A lower bound worked in full for malononitrile (C₃H₂N₂), (4e, 4o)

The model geometry is C2v, with these bond lengths in Å: C1–N1, C3–N2 1.14; C1–C2, C2–C3 1.45; C2–H1, C2–H2 1.10. Angles: N1–C1–C2 180°, C2–C3–N2 180°, C3–C2–C1 110°, H1–C2–C1 109°. H is the Coulomb Hamiltonian of 4 electrons in the 4 natural orbitals of a ¹A₁ CASSCF/cc-pVDZ solution, with 15 inner orbitals (7 a₁, 1 a₂, 2 b₁, 5 b₂) kept full.

Orbitals (C2v labels; main atomic weights):
1 (a₁): σ(C–C); C1/C3 2p 34%, C2 2p 30%, C1/C3 2s 18%
2 (b₂): σ(C–C); C2 2p 47%, C1/C3 2p 30%
3 (a₁): σ*(C–C); C1/C3 2s 29%, C2 2s 27%, C2 2p 23%
4 (b₂): σ*(C–C); C2 2p 47%, C1/C3 2s 31%

With E_pq = Σ_σ a†_pσ a_qσ, and leaving out the constant energy of the nuclei and inner orbitals, H = Σ h_pq E_pq + ½ Σ (pq|rs)(E_pq E_rs − δ_qr E_ps). The integrals below, rounded to whole millihartrees (mEh), define this finite model, whose lower bounds say nothing about the continuum. Those not related to them by permutation symmetry are zero.
h₁₁ = −2458, h₂₂ = −2238, h₃₃ = −1430, h₄₄ = −1333, h₁₃ = −211, h₂₄ = 129
(11|11) = 599, (22|22) = 540, (33|33) = 661, (44|44) = 636, (11|22) = 540, (11|33) = 608, (11|44) = 551, (22|33) = 550, (22|44) = 556, (33|44) = 595
(12|12) = 148, (13|13) = 125, (14|14) = 51, (23|23) = 66, (24|24) = 116, (34|34) = 120
(11|13) = 79, (11|24) = −29, (12|14) = 37, (12|23) = −56, (12|34) = −124, (13|22) = 40, (13|24) = −94, (13|33) = 107, (13|44) = 78, (14|23) = −56, (14|34) = −34, (22|24) = −39, (23|34) = 50, (24|33) = −48, (24|44) = −93

Enclose its lowest singlet energy E by a trial state and a certificate short enough to check.

Energy bounds are rounded outwards (lower ones down, upper ones up), and floors on eigenvalues and the certificate's constant are rounded down. Gaps come from the printed energies.

The determinant Φ with occupations |2200⟩ has E₀ = 2h₁₁ + 2h₂₂ + (11|11) + (22|22) + 4(11|22) − 2(12|12) = −6389. These orthogonal functions have its spin:
E₃₁E₄₂Φ, with squared norm 4 and coupling to Φ 4(13|24) − 2(14|23) = −264
E₃₁²Φ/2, with coupling to Φ (13|13) = 125, lies −2h₁₁ + 2h₃₃ − (11|11) + (33|33) − 4(11|22) + 4(22|33) + 2(12|12) − 2(23|23) = 2322 above it
E₄₂²Φ/2, with coupling to Φ (24|24) = 116
E₃₂²Φ/2, with coupling to Φ (23|23) = 66
E₄₁²Φ/2, with coupling to Φ (14|14) = 51
On Φ and these, H − E₀ has the lower triangle [0; −264, 9514; 125, −128, 2322; 116, −128, 0, 2144; 66, 360, 148, 120, 2055; 51, 360, 120, 148, 0, 2415]. The coefficients 1, 0.03, −0.05, −0.05, −0.03, −0.02 give E ≤ −6389 − 22.3689/1.0099 ≤ −6411.14. Full CI, which is numerically exact, gives E ≤ −6417.382, so the correlation energy E₀ − E is 28.382 mEh.

On 4 electrons, H is a sum over pairs of K = (h + h′)/3 + v, where h and h′ act on the pair's two electrons and v is their repulsion. A singlet has on average 3 singlet and 3 triplet pairs. Each costs at least K's lowest eigenvalue for its spin (the D condition). The normalized pair 11 has 2×(−2458)/3 + 599 = −1039.7, and 12 has (−2458 − 2238)/3 + 540 ± 148. Here are K's blocks, as rounded lower triangles, each with a floor on its eigenvalues that was proved by exact elimination.
Singlet 11, 13, 22, 24, 33, 44: [−1039.7; 12.3, −563.0; 148.0, −79.2, −952.0; 52.3, −180.0, 5.7, −518.3; 125.0, 51.9, 66.0, 70.7, −292.3; 51.0, −48.1, 116.0, −70.7, 120.0, −252.7] ≥ −1164.2
Singlet 12, 14, 23, 34: [−877.3; 51.0, −661.7; −86.3, −218.0, −606.7; −150.0, −26.3, 45.0, −206.0] ≥ −927.6
Triplet 12, 14, 23, 34: [−1173.3; −23.0, −763.7; −25.7, −30.0, −738.7; −38.0, 41.7, 55.0, −446.0] ≥ −1177.8
Triplet 13, 24: [−813.0; −68.0, −750.3] ≥ −856.6
So E ≥ −3×1164.2 − 3×1177.8 = −7026.0, a gap of 2144% of the correlation energy.

Holes give the Q condition. The full shell has the Fock elements F₁₁ = −2458 + 599 + 2×540 − 148 + 2×608 − 125 + 2×551 − 51 = 1215, F₂₂ = −2238 + 540 + 2×540 − 148 + 2×550 − 66 + 2×556 − 116 = 1264, F₃₃ = −1430 + 661 + 2×608 − 125 + 2×550 − 66 + 2×595 − 120 = 2426, F₄₄ = −1333 + 636 + 2×551 − 51 + 2×556 − 116 + 2×595 − 120 = 2420, F₁₃ = 301 and F₂₄ = −244, and the energy tr(h + F) = −134. Its 4 holes have −F for h and the same repulsion, and form 3 singlet and 3 triplet pairs.
Singlet 11, 13, 22, 24, 33, 44: [−211.0; −30.2, −480.7; 148.0, −79.2, −302.7; 52.3, −180.0, 59.9, −556.0; 125.0, 9.4, 66.0, 70.7, −956.3; 51.0, −48.1, 116.0, −16.5, 120.0, −977.3] ≥ −1105.6
Singlet 12, 14, 23, 34: [−138.3; 89.3, −609.7; −116.3, −218.0, −614.0; −150.0, −56.3, 83.3, −900.3] ≥ −940.7
Triplet 12, 14, 23, 34: [−434.3; 15.3, −711.7; 4.3, −30.0, −746.0; −38.0, 11.7, 16.7, −1140.3] ≥ −1143.6
Triplet 13, 24: [−730.7; −68.0, −788.0] ≥ −833.2
So E ≥ −134 − 3×1105.6 − 3×1143.6 = −6881.6, a gap of 1636%.

Subtracting squares first does better. Let γ_pq = ⟨E_pq⟩ and Γ_pq,rs = Σ_στ ⟨a†_pσ a†_qτ a_sτ a_rσ⟩ = Γ_qp,sr = Γ_rs,pq in a real state, so that ⟨H⟩ = Σ h_pq γ_pq + ½ Σ (pr|qs) Γ_pq,rs. ‖B‖² is ⟨B†B⟩ summed over any spin components, and P†_pq = a†_p↑a†_q↓ + a†_q↑a†_p↓ (one term if p = q).
s₁ = ‖P†₁₂ − 0.2P†₂₃ + 0.16P†₁₄ − 0.08P†₃₄‖² = 2.144 − 1.0256γ₁₁ − 1.04γ₂₂ − 0.0464γ₃₃ − 0.032γ₄₄ + 0.4256γ₁₃ − 0.352γ₂₄ + Γ₁₂,₁₂ + Γ₁₂,₂₁ + 0.0256Γ₁₄,₁₄ + 0.0256Γ₁₄,₄₁ + 0.04Γ₂₃,₂₃ + 0.04Γ₂₃,₃₂ + 0.0064Γ₃₄,₃₄ + 0.0064Γ₃₄,₄₃ + 0.32Γ₁₂,₁₄ − 0.4Γ₁₂,₂₃ − 0.4Γ₁₂,₃₂ − 0.16Γ₁₂,₃₄ + 0.32Γ₁₂,₄₁ − 0.16Γ₁₂,₄₃ − 0.064Γ₁₄,₂₃ − 0.064Γ₁₄,₃₂ − 0.0256Γ₁₄,₃₄ − 0.0256Γ₁₄,₄₃ + 0.032Γ₂₃,₃₄ + 0.032Γ₂₃,₄₃
s₂ = ‖P†₂₂ + 0.66P†₁₁ + 0.09P†₃₃ + 0.07P†₄₄‖² = 1.4486 − 0.4356γ₁₁ − γ₂₂ − 0.0081γ₃₃ − 0.0049γ₄₄ + 0.2178Γ₁₁,₁₁ + 0.5Γ₂₂,₂₂ + 0.00405Γ₃₃,₃₃ + 0.00245Γ₄₄,₄₄ + 0.66Γ₁₁,₂₂ + 0.0594Γ₁₁,₃₃ + 0.0462Γ₁₁,₄₄ + 0.09Γ₂₂,₃₃ + 0.07Γ₂₂,₄₄ + 0.0063Γ₃₃,₄₄
s₃ = ‖P†₂₂ − 0.33P†₁₃ + 0.25P†₂₄ + 0.07P†₄₄‖² = 1.3477 − 0.1089γ₁₁ − 1.0625γ₂₂ − 0.1089γ₃₃ − 0.0674γ₄₄ − 0.535γ₂₄ + 0.1089Γ₁₃,₁₃ + 0.1089Γ₁₃,₃₁ + 0.5Γ₂₂,₂₂ + 0.0625Γ₂₄,₂₄ + 0.0625Γ₂₄,₄₂ + 0.00245Γ₄₄,₄₄ − 0.66Γ₁₃,₂₂ − 0.165Γ₁₃,₂₄ − 0.165Γ₁₃,₄₂ − 0.0462Γ₁₃,₄₄ + 0.5Γ₂₂,₂₄ + 0.07Γ₂₂,₄₄ + 0.035Γ₂₄,₄₄
s₄ = ‖E₂₄ − 0.91E₁₃ − 0.13E₃₁ + 0.1E₄₂‖² = 0.0169γ₁₁ + 0.01γ₂₂ + 0.8281γ₃₃ + γ₄₄ + 0.845Γ₁₃,₃₁ + 1.01Γ₂₄,₄₂ + 0.2366Γ₁₁,₃₃ − 0.442Γ₁₂,₃₄ − 1.846Γ₁₄,₃₂ + 0.2Γ₂₂,₄₄
s₅ = ‖P†₁₁ − 0.67P†₂₂ + 0.07P†₃₃ − 0.02P†₄₄‖² = 1.4542 − γ₁₁ − 0.4489γ₂₂ − 0.0049γ₃₃ − 0.0004γ₄₄ + 0.5Γ₁₁,₁₁ + 0.22445Γ₂₂,₂₂ + 0.00245Γ₃₃,₃₃ + 0.0002Γ₄₄,₄₄ − 0.67Γ₁₁,₂₂ + 0.07Γ₁₁,₃₃ − 0.02Γ₁₁,₄₄ − 0.0469Γ₂₂,₃₃ + 0.0134Γ₂₂,₄₄ − 0.0014Γ₃₃,₄₄
s₆ = ‖E₁₄ − 0.52E₃₄ + 0.4E₂₁‖² = 0.16γ₁₁ + 1.2704γ₄₄ + 0.16Γ₁₂,₂₁ + Γ₁₄,₄₁ + 0.2704Γ₃₄,₄₃ + 0.8Γ₁₁,₂₄ − 0.416Γ₁₃,₂₄ − 1.04Γ₁₄,₄₃
s₇ = ‖E₂₃ − 0.97E₁₄ + 0.06E₃₂ − 0.05E₄₁‖² = 0.0025γ₁₁ + 0.0036γ₂₂ + γ₃₃ + 0.9409γ₄₄ + 0.9434Γ₁₄,₄₁ + 1.0036Γ₂₃,₃₂ + 0.097Γ₁₁,₄₄ − 0.2164Γ₁₂,₄₃ − 1.946Γ₁₃,₄₂ + 0.12Γ₂₂,₃₃

In ⟨H⟩ − 249s₁ − 326.4s₂ − 162s₃ − 248s₄ − 104.3s₅ − 78.6s₆ − 179s₇, these coefficients change:
constant: −2.144×249 − 1.4486×326.4 − 1.3477×162 − 1.4542×104.3 ≥ −1376.68
γ₁₁: −2458 + 1.0256×249 + 0.4356×326.4 + 0.1089×162 − 0.0169×248 + 104.3 − 0.16×78.6 − 0.0025×179 ≈ −1955.72
γ₂₂: −2238 + 1.04×249 + 326.4 + 1.0625×162 − 0.01×248 + 0.4489×104.3 − 0.0036×179 ≈ −1436.82
γ₃₃: −1430 + 0.0464×249 + 0.0081×326.4 + 0.1089×162 − 0.8281×248 + 0.0049×104.3 − 179 ≈ −1782.02
γ₄₄: −1333 + 0.032×249 + 0.0049×326.4 + 0.0674×162 − 248 + 0.0004×104.3 − 1.2704×78.6 − 0.9409×179 ≈ −1828.75
γ₁₃: −422 − 0.4256×249 ≈ −527.97
γ₂₄: 258 + 0.352×249 + 0.535×162 ≈ 432.32
Γ₁₁,₁₁: 299.5 − 0.2178×326.4 − 0.5×104.3 ≈ 176.26
Γ₁₂,₁₂: 540 − 249 = 291
Γ₁₂,₂₁: 148 − 249 − 0.16×78.6 ≈ −113.58
Γ₁₃,₁₃: 608 − 0.1089×162 ≈ 590.36
Γ₁₃,₃₁: 125 − 0.1089×162 − 0.845×248 ≈ −102.2
Γ₁₄,₁₄: 551 − 0.0256×249 ≈ 544.63
Γ₁₄,₄₁: 51 − 0.0256×249 − 78.6 − 0.9434×179 ≈ −202.84
Γ₂₂,₂₂: 270 − 0.5×326.4 − 0.5×162 − 0.22445×104.3 ≈ 2.39
Γ₂₃,₂₃: 550 − 0.04×249 = 540.04
Γ₂₃,₃₂: 66 − 0.04×249 − 1.0036×179 ≈ −123.6
Γ₂₄,₂₄: 556 − 0.0625×162 ≈ 545.88
Γ₂₄,₄₂: 116 − 0.0625×162 − 1.01×248 ≈ −144.61
Γ₃₃,₃₃: 330.5 − 0.00405×326.4 − 0.00245×104.3 ≈ 328.92
Γ₃₄,₃₄: 595 − 0.0064×249 ≈ 593.41
Γ₃₄,₄₃: 120 − 0.0064×249 − 0.2704×78.6 ≈ 97.15
Γ₄₄,₄₄: 318 − 0.00245×326.4 − 0.00245×162 − 0.0002×104.3 ≈ 316.78
Γ₁₁,₂₂: 148 − 0.66×326.4 + 0.67×104.3 ≈ 2.46
Γ₁₁,₂₄: 74 − 0.8×78.6 = 11.12
Γ₁₁,₃₃: 125 − 0.0594×326.4 − 0.2366×248 − 0.07×104.3 ≈ 39.63
Γ₁₁,₄₄: 51 − 0.0462×326.4 + 0.02×104.3 − 0.097×179 ≈ 20.64
Γ₁₂,₁₄: −58 − 0.32×249 = −137.68
Γ₁₂,₂₃: −112 + 0.4×249 = −12.4
Γ₁₂,₃₂: 80 + 0.4×249 = 179.6
Γ₁₂,₃₄: −188 + 0.16×249 + 0.442×248 ≈ −38.54
Γ₁₂,₄₁: 74 − 0.32×249 = −5.68
Γ₁₂,₄₃: −112 + 0.16×249 + 0.2164×179 ≈ −33.42
Γ₁₃,₂₂: −112 + 0.66×162 = −5.08
Γ₁₃,₂₄: −248 + 0.165×162 + 0.416×78.6 ≈ −188.57
Γ₁₃,₄₂: −112 + 0.165×162 + 1.946×179 ≈ 263.06
Γ₁₃,₄₄: −68 + 0.0462×162 ≈ −60.52
Γ₁₄,₂₃: −248 + 0.064×249 ≈ −232.06
Γ₁₄,₃₂: −188 + 0.064×249 + 1.846×248 ≈ 285.74
Γ₁₄,₃₄: 156 + 0.0256×249 ≈ 162.37
Γ₁₄,₄₃: −68 + 0.0256×249 + 1.04×78.6 ≈ 20.12
Γ₂₂,₂₄: −78 − 0.5×162 = −159
Γ₂₂,₃₃: 66 − 0.09×326.4 + 0.0469×104.3 − 0.12×179 ≈ 20.04
Γ₂₂,₄₄: 116 − 0.07×326.4 − 0.07×162 − 0.2×248 − 0.0134×104.3 ≈ 30.81
Γ₂₃,₃₄: 100 − 0.032×249 ≈ 92.03
Γ₂₃,₄₃: −96 − 0.032×249 ≈ −103.97
Γ₂₄,₄₄: −186 − 0.035×162 = −191.67
Γ₃₃,₄₄: 120 − 0.0063×326.4 + 0.0014×104.3 ≈ 118.09
Sharing each, unrounded, among its equal moments gives new integrals, and a new K.
Singlet 11, 13, 22, 24, 33, 44: [−951.29; −12.72, −757.76; 2.46, −3.59, −953.10; 7.86, 37.25, −10.53, −687.25; 39.63, 26.88, 20.04, 70.71, −530.17; 20.64, −42.79, 30.81, −33.63, 118.09, −585.60] ≥ −956.37
Singlet 12, 14, 23, 34: [−953.42; 0.37, −919.71; −4.40, 26.84, −656.51; −35.98, 3.25, 66.09, −513.03] ≥ −956.36
Triplet 12, 14, 23, 34: [−726.27; 6.05, −514.02; −8.00, −258.90, −409.30; −2.56, −16.87, 25.95, −707.33] ≥ −726.69
Triplet 13, 24: [−553.35; −225.82, −398.04] ≥ −714.50
So E ≥ −1376.68 − 3×956.37 − 3×726.69 = −6425.86, a gap of 30%, and with the short trial state −6425.86 ≤ E ≤ −6411.14.

What each square buys, with the weights optimized afresh each time:
square | E ≥ with those up to it | E ≥ with all but it
s₁ | −6756 | −6778
s₂ | −6520.4 | −6718
s₃ | −6460.9 | −6492.0
s₄ | −6444.7 | −6456.0
s₅ | −6436.0 | −6439.5
s₆ | −6431.3 | −6433.3
s₇ | −6425.8 | −6431.3

A semidefinite program over all squares of aa, a†a† and a†a (DQG) certifies −6418.074 (a gap of 2.4%, in 0.05 s). Adding T1 and T2′, the sums of two squares of cubic operators whose three-electron terms cancel, gives −6417.384 (within 0.002 mEh).